Bosons with frustrated hopping on the square lattice with diagonals at filling 1

Each site of the infinite square lattice with diagonals (both diagonals of every square are bonds) holds any number of bosons, n = b†b. A site has 4 side bonds and 4 diagonal bonds.
H = Σ_side K_ij + ½ Σ_diagonal K_ij + Σ u_i, with K_ij = b_i†b_j + h.c. and u = 4n(n − 1).
Bound e, the lowest energy per site at mean density ⟨n⟩ = 1.

Bounds and percentage ranges are rounded outwards (lower ends down, upper ends up). Gaps and other percentages come from the printed numbers.

Anderson's bound writes H as a sum of overlapping cluster Hamiltonians h, each at least its lowest level. Single bonds need no chemical potential here. Each h conserves N = Σ n, so small N can be diagonalized (levels at or near the minimum are rounded down, to certified floors). For the tail of large N, h is bounded by a sum of one-site floors, since ±K_ij ≤ n_i + n_j.
A side bond has h = K₁₂ + (1/6)(u₁ + u₂). On |0, 2⟩, |1, 1⟩, |2, 0⟩ it is [4/3, √2, 0; √2, 0, √2; 0, √2, 4/3]. For N = 0…3 the lowest levels are 0, −1, −1.4416, −1.239. For whole n the floor is (2/3)n² − (5/3)n ≥ 0.6n − 28/15 on each end, so h ≥ 0.6N − 56/15, which is at least −1.3334 from N = 4 on.
A diagonal bond has 1/2 times the h of a side bond.
So e ≥ 2 × (−1.4416) + 2 × (−0.7208) ≥ −4.325.

Trial states bound e from above. The best Gutzwiller product of one-site states that was found has probabilities P(0), P(1), … ≈ 0.090, 0.821, 0.088, 0.001, <0.001, … with |⟨b⟩| = 0.67; its phases are optimized over a 2-site cell. From its unrounded amplitudes, on-site energy 0.7331 and hopping −0.8987 give e ≤ −0.165. Products of clusters of 2 sites, holding 1/4 of the side bonds, give −0.275. Those of 3 sites, holding 1/3 of the side bonds and 1/6 of the diagonal bonds, give −0.311. Those of 4 sites, holding 1/2 of the side bonds and 1/4 of the diagonal bonds, give −0.393.

In the table, a cluster's bonds first have equal weights within a class, each with its share of its ends. Then each u, n and bond gets its own weight. The chemical potential is optimized for every entry. Sectors up to the listed N are certified one by one. A 4-clique is four mutually bonded sites, and also counts as two triangles on one bond. Gaps from the reweighted bounds to −0.393 are relative to T = 0.731, the size of the hopping energy in the cluster product.
clusters | sites | N ≤ | states in the largest sector | e ≥ (equal) | e ≥ (reweighted) | gap | seconds
bonds | 2, 2 | 24 | 25 | −4.325 | −4.325 | 538% | 0.3
pairs of adjacent bonds of one class | 3, 3 | 7 | 36 | −3.930 | −3.908 | 481% | 0.3
triangles | 3 | 7 | 36 | −1.762 | −1.762 | 187% | 0.1
4-cliques | 4 | 10 | 286 | −1.150 | −1.150 | 104% | 0.5
two triangles on one bond | 4, 4, 4 | 10 | 286 | −1.615 | −1.152 | 104% | 5

At the optimum the 4-site cluster has N = 4, and P(n) ≈ 0.056, 0.889, 0.054, 0.001, <0.001, …, against 0.042, 0.917, 0.041, <0.001, … in the cluster product. Thus −1.150 ≤ e ≤ −0.393, and the Gutzwiller bound is too high by 31% to 135% of T.

With the hopping scaled by s, using reweighted 4-cliques:
s | e ≥ | Gutzwiller e ≤ | its largest |⟨b⟩|
1/4 | −0.134 | 0.000 | 0
1/2 | −0.415 | 0.000 | 0
3/4 | −0.763 | −0.008 | 0.37
5/4 | −1.562 | −0.432 | 0.78
3/2 | −1.993 | −0.759 | 0.83
2 | −2.888 | −1.511 | 0.89
As e is concave in s, the true hopping energy at s = 1 is at least (−2.888 + 0.393)/1 = −2.495 and at most (−0.393 + 0.134)/0.75 < −0.345.